Thermal magnetization of the spin-½ anisotropic XY antiferromagnet in a field on the kagome lattice at T = 16

The infinite kagome lattice has sites A, B and C in each cell (x,y). The bonds are A–B, A–B(−1,0), A–C, A–C(0,−1), B–C, B–C(1,−1) and their translates, where a bare letter means cell 0. Each site has Pauli matrices X, Y, Z, and H is the sum of 2 XᵢXⱼ + YᵢYⱼ over bonds and −3 Zᵢ over sites. Bound ⟨Z₁⟩, where spin 1 is on A, in any equilibrium state at temperature T = 16 that has all of H's symmetries.

Bounds are rounded outwards (lower ones down, upper ones up), unless marked "about". Gaps come from the printed numbers.

In equilibrium no local operator a can lower the free energy, which gives the energy–entropy balance ⟨a†[H,a]⟩/T ≥ ⟨a†a⟩ ln(⟨a†a⟩/⟨aa†⟩). The right side is convex, and so at least its tangent (1 + t)⟨a†a⟩ − c⟨aa†⟩ whenever c ≥ eᵗ.

Number the nearby sites 2 = B, 3 = B(−1,0), 4 = C, 5 = C(0,−1), 6 = A(1,0), 7 = C(1,−1). Then [H, X₁] = −2iZ₁Y₂ − 2iZ₁Y₃ − 2iZ₁Y₄ − 2iZ₁Y₅ − 6iY₁ and [H, Z₁] = −4iY₁X₂ + 2iX₁Y₂ − 4iY₁X₃ + 2iX₁Y₃ − 4iY₁X₄ + 2iX₁Y₄ − 4iY₁X₅ + 2iX₁Y₅, and so on. Symmetry, with complex conjugation, reduces the averages needed below to m₁ = ⟨Z₁⟩, m₂ = ⟨X₁X₂⟩ and m₃ = ⟨Y₁Y₂⟩. Each inequality is scaled to whole numbers.

For a lower bound:
a = X₂ + iY₂ has ⟨a†a⟩ = 2 − 2m₁, ⟨aa†⟩ = 2 + 2m₁ and ⟨a†[H,a]⟩ = −12 + 12m₁ − 16m₂ − 8m₃, and with t = −1/8, c = 23/26 gives −19 + 111m₁ − 26m₂ − 13m₃ ≥ 0.
The positive operator (1 + Y₂Y₄)(1 + Y₁Y₄) gives 1 + 3m₃ ≥ 0.
The positive operator (1 + X₂X₄)(1 + X₁X₄) gives 1 + 3m₂ ≥ 0.
Added with weights 2, 8, 17, these make −13 + 222m₁ − m₂ − 2m₃ ≥ 0. As no m exceeds 1 in size, m₁ ≥ 5/111, about 0.045.

For an upper bound:
a = X₂ − iY₂ has ⟨a†a⟩ = 2 + 2m₁, ⟨aa†⟩ = 2 − 2m₁ and ⟨a†[H,a]⟩ = 12 + 12m₁ − 16m₂ − 8m₃, and with t = 1/2, c = 5/3 gives 13 − 67m₁ − 12m₂ − 6m₃ ≥ 0.
The positive operator (1 + Y₂Y₄)(1 + Y₁Y₄) gives 1 + 3m₃ ≥ 0.
The positive operator (1 + X₂X₄)(1 + X₁X₄) gives 1 + 3m₂ ≥ 0.
Added with weights 1, 2, 4, these make 19 − 67m₁ ≥ 0. So m₁ ≤ 19/67, about 0.284.

Imposing this for every a on k connected sites, at 12 equally spaced t up to ±0.6875, with stationarity and positive density matrices on k + 1 sites, is a semidefinite program. Gaps are relative to the last interval's midpoint, 0.180.
k | shapes of k sites | unknown averages | m₁ ≥ | m₁ ≤ | gap | time
1 | 1 | 4 | −0.101 | 0.350 | 251% | 0.05 s
2 | 1 | 23 | 0.133 | 0.221 | 49% | 0.1 s
3 | 3 | 139 | 0.154 | 0.206 | 29% | 4 s

At k = 3, the range is [−0.977, 0.988] without the balance inequalities, [0.154, 0.319] with only the negative t, [0.131, 0.206] with only the positive t, and [0.154, 0.209] with four t up to ±0.5625. Leaving out stationarity changes neither end by as much as 0.001. At other temperatures, with the t spaced to suit, it is [0.045, 0.049] at T = 64, [0.086, 0.100] at T = 32, [0.243, 0.397] at T = 8 and [0.340, 0.633] at T = 4.